Quantum free energy of a cubic–quartic well at T = 1

With ħ and Boltzmann's constant 1, H = p²/2 + V on the whole line, and V = x⁴ + 4x³ + (9/2)x². Bound F = −T ln Z, where Z = tr e^(−H/T).

Bounds are rounded outwards (lower ones down, upper ones up), and the gaps between them come from the printed numbers, unless stated otherwise.

Take a Gaussian state centred at −1/2 with variances 1/3 in x and 4/3 in p. By Wick, ⟨x⁴⟩ = 43/48, ⟨x³⟩ = −5/8 and ⟨x²⟩ = 7/12, so ⟨H⟩ = 2/3 + 43/48 − 5/2 + 21/8 = 27/16. The variances' product is (n + ½)² = 4/9, and that Bose occupation n gives the entropy S = (n + 1)ln(n + 1) − n ln n ≈ 0.47847. Any state has ⟨H⟩ − TS ≥ F (Gibbs–Bogoliubov), so F ≤ 1.2091.

Oscillator states |n⟩ of frequency 2 about −1/2 have ⟨H⟩ = (3/8)n² + (11/8)n + 11/8, whose lowest values are 1.375, 3.125, 5.625, 8.875, 12.875. By Peierls's inequality their Boltzmann factors sum to at most Z, so all those with n ≤ 39 together give F ≤ 1.2023.

From below, V = (5/6)x² + (2/3)x − 1/36 + P with P = (x² + 2x − 1/6)² ≥ 0. Dropping P lowers every level, and leaves a harmonic well with floor −29/180 at −2/5 and ω² = 5/3. The floor plus T ln(2 sinh(ω/2T)), about −0.1611 + 0.3239, gives F ≥ 0.1628.

Golden–Thompson, tr e^(A+B) ≤ tr e^A e^B, puts F above its classical value: Z ≤ √(T/2π) ∫e^(−V/T). The first factor is 0.39894, and interval arithmetic puts the integral at most 1.124612, so F ≥ 0.8015. Keeping ω²(x + 1/2)²/2 with the kinetic energy, for ω = 3/2, Mehler's kernel gives Z ≤ √(ω/(2π sinh(ω/T))) ∫exp((κ(x + 1/2)² − V)/T) with κ = ω²/2 − Tω tanh(ω/2T) ≈ 0.1723. The first factor is 0.33484, and with κ unrounded the integral is at most 1.2244, so F ≥ 0.8916.

Jensen's inequality for paths about their centroid (Feynman–Hibbs) smears V with variance 1/(12T) = 1/12 into x⁴ + 4x³ + 5x² + x + 19/48. The same formula then bounds Z from below, with an integral of at least 0.8770, so F ≤ 1.0502. Binding paths to their centroid with frequency ω = 5/2 (Feynman–Kleinert) cuts the variance to v = (T/ω²)(u coth u − 1) ≈ 0.07577, where u = ω/2T, and adds T ln(sinh u/u) − ω²v/2 ≈ 0.0113. The potential is then about x⁴ + 4x³ + 4.955x² + 0.9092x + 0.3695. Unrounded, it gives an integral of at least 0.885638, so F ≤ 1.0404.

Another split, picked for its gap in a larger basis, is V = (9/2)x² + 8x − 4 + P with P = (x² + 2x − 2)². Now keep P, and let Π project on the harmonic well's lowest states. The levels of ΠHΠ bound F from above. Replacing P by the smaller PΠ(ΠPΠ)⁻¹ΠP (Bazley–Fox) bounds it from below, and changes only finitely many harmonic levels, so the rest sum exactly. Gaps are relative to the estimated mean energy above V's minimum, Δ ≈ 1.64.
states | F ≥ | F ≤ | gap/Δ | time
2 | −0.675 | 1.652 | 142% | <0.01 s
4 | 0.984 | 1.094 | 6.7% | <0.01 s
6 | 1.0279 | 1.0319 | 0.24% | <0.01 s
8 | 1.0285 | 1.0296 | 0.067% | <0.01 s
12 | 1.028710 | 1.028724 | 0.00085% | <0.01 s
16 | 1.0287120 | 1.0287123 | 1.8×10⁻⁵% | <0.01 s
With 8 states the first levels lie in [1.2593, 1.2600], [2.7751, 2.7759], [4.58, 4.60], [6.85, 6.89], [9.41, 9.48]. With the first split, 12 states would leave an unrounded gap of 0.13% of Δ. That split's harmonic bound beats the first row's lower bound.

These are the bounds on F over a range of temperatures, with each simple method's parameters chosen anew.
T | harmonic: F ≥ | classical: F ≥ | Mehler: F ≥ | 16 states | Gaussian: F ≤ | Peierls: F ≤ | Hibbs: F ≤ | Kleinert: F ≤
4 | −4.234 | −2.670 | −2.626 | [−2.583, −2.582] | −2.160 | −2.311 | −2.581 | −2.581
2 | −0.983 | 0.016 | 0.077 | [0.150, 0.151] | 0.433 | 0.361 | 0.156 | 0.154
1 | 0.162 | 0.801 | 0.891 | [1.028, 1.029] | 1.210 | 1.203 | 1.051 | 1.041
1/2 | 0.472 | 0.829 | 0.991 | [1.235, 1.236] | 1.330 | 1.330 | 1.323 | 1.271
1/4 | 0.526 | 0.610 | 0.881 | [1.258, 1.259] | 1.335 | 1.335 | 1.528 | 1.320